Bose–Hubbard model on the checkerboard lattice at filling 1

Each site of the infinite checkerboard lattice (a square lattice with both diagonals in every second square) holds any number of bosons, n = b†b. A site has 4 square bonds and 2 diagonal bonds.
H = −Σ_square K_ij − Σ_diagonal K_ij + Σ u_i, with K_ij = b_i†b_j + h.c. and u = 10n(n − 1).
Bound e, the lowest energy per site at mean density ⟨n⟩ = 1.

Bounds and percentage ranges are rounded outwards (lower ends down, upper ends up). Gaps and other percentages come from the printed numbers.

Anderson's bound writes H as a sum of overlapping cluster Hamiltonians h, each at least its lowest level. A chemical potential handles the density: replacing u by v = u − 0.4n shifts e by −0.4. Each h conserves N = Σ n, so small N can be diagonalized (levels at or near the minimum are rounded down, to certified floors). For the tail of large N, h is bounded by a sum of one-site floors, since ±K_ij ≤ n_i + n_j.
A square bond has h = −K₁₂ + (1/6)(v₁ + v₂). On |1, 1⟩, |2, 0⟩ (symmetrized) it is [−2/15, −2; −2, 3.2]. For N = 0…2 the lowest levels are 0, −1.067, −1.0701. For whole n the floor is (5/3)n² − (41/15)n ≥ 2n − 46/15 on each end, so h ≥ 2N − 92/15, which is at least −0.1334 from N = 3 on.
A diagonal bond has the same h as a square bond.
So e ≥ 0.4 + 2 × (−1.0701) − 1.0701 ≥ −2.811.

For the star of bonds around a site, let h be 0.61u − 4.23n at the centre, plus the mean of 0.26u − 0.92n − 2K over its 4 square neighbours, plus the mean of 0.13u − 0.46n − K over its 2 diagonal neighbours. For N = 0…10 the lowest levels are 0, −4.575, −5.378, −6.012, −6.503, −6.854, −7.053, −7.0583, −6.75, −6.201, −5.452, and none is below −4.518 from there to N = 13. For whole n the floor is 6.1n² − 13.33n ≥ 2n − 9.23 on the centre, 0.65n² − 1.38n ≥ 2n − 4.29 on each of 4 tips and 0.65n² − 1.38n ≥ 2n − 4.29 on each of 2 tips, so h ≥ 2N − 34.97, which is at least −6.97 from N = 14 on. The stars add up to H with u replaced by u − 5.61n, so e ≥ 5.61 − 7.0583 ≥ −1.449.

Trial states bound e from above. The best Gutzwiller product of one-site states that was found has probabilities P(0), P(1), … ≈ 0.125, 0.754, 0.118, 0.003, <0.001, … with |⟨b⟩| = 0.76. From its unrounded amplitudes, on-site energy 2.548 and hopping −3.482 give e ≤ −0.934. Products of clusters of 2 sites, holding 1/4 of the square bonds, give −0.958. Those of 3 sites, holding 1/3 of the square bonds and 1/3 of the diagonal bonds, give −0.988. Those of 4 sites, holding 1/2 of the square bonds and 1/2 of the diagonal bonds, give −1.026.

In the table, a cluster's bonds first have equal weights within a class, each with its share of its ends. Then each u, n and bond gets its own weight. The chemical potential is optimized for every entry. Sectors up to the listed N (lower for a row's smaller clusters) are certified one by one, on symmetric states, which hold the lowest level by Perron–Frobenius. A star's rim is the bonds among its tips. A 4-clique is four mutually bonded sites. Gaps from the reweighted bounds to −1.026 are relative to T = 3.48, the size of the hopping energy in the cluster product.
clusters | sites | N ≤ | states in the largest sector | e ≥ (equal) | e ≥ (reweighted) | gap | seconds
bonds | 2, 2 | 24 | 13 | −2.811 | −2.811 | 51% | 0.1
triangles | 3 | 6 | 16 | −2.160 | −2.160 | 33% | 0.04
4-rings + diagonal bonds | 4, 2 | 8 | 29 | −2.236 | −2.235 | 35% | 0.05
4-cliques | 4 | 8 | 29 | −1.849 | −1.849 | 24% | 0.05
stars | 7 | 13 | 1648 | −1.485 | −1.449 | 12% | 0.5
stars with their rims | 7 | 13 | 4750 | −1.585 | −1.449 | 12% | 0.9

Once averaged over the lattice's symmetries, a state has the same ⟨n⟩, ⟨u⟩ and ⟨K⟩ throughout each class, and reweighting exploits that. The optimum of the equally weighted stars with their rims has these uncertified averages:
part | averages | its best share of the class's u or K
α: 1 site of degree 6 | ⟨n⟩ = 1.00, ⟨u⟩ = 2.15 | 0.60
β: 4 sites of degree 3 | ⟨n⟩ = 1.00, ⟨u⟩ = 1.93 | 0.27
γ: 2 sites of degree 3 | ⟨n⟩ = 1.00, ⟨u⟩ = 1.93 | 0.13
4 square bonds α–β | ⟨K⟩ = 1.12 | 0.99
2 diagonal bonds α–γ | ⟨K⟩ = 1.12 | 0.99
2 diagonal bonds β–β | ⟨K⟩ = 1.26 | 0.01
4 square bonds β–γ | ⟨K⟩ = 1.26 | 0.01
After reweighting, ⟨u⟩ = 2.15 on sites, ⟨K⟩ = 1.20 on square bonds and ⟨K⟩ = 1.20 on diagonal bonds. Leaving the weights of n, of u or of the bonds unoptimized gives −1.526, −1.567 or −1.582. With all weights free, also making equivalent sites agree on every P(n) up to n = 4 adds nothing visible. At the reweighted optimum (−1.449) the 7-site cluster has N = 7, and P(n) ≈ 0.106, 0.790, 0.102, 0.002, <0.001, … on a site of degree 6, against 0.120, 0.763, 0.114, 0.003, <0.001, … in the cluster product. Thus −1.449 ≤ e ≤ −1.026, and the Gutzwiller bound is too high by 2.6% to 15% of T.

With the hopping scaled by s, using reweighted stars with their rims:
s | e ≥ | Gutzwiller e ≤ | its largest |⟨b⟩|
1/4 | −0.047 | 0.000 | 0
1/2 | −0.237 | 0.000 | 0
3/4 | −0.685 | −0.212 | 0.59
5/4 | −2.446 | −1.899 | 0.83
3/2 | −3.580 | −2.998 | 0.87
2 | −6.069 | −5.419 | 0.92
As e is concave in s, the true hopping energy at s = 1 is at least (−6.069 + 1.026)/1 = −5.043 and at most (−1.026 + 0.237)/0.5 = −1.578.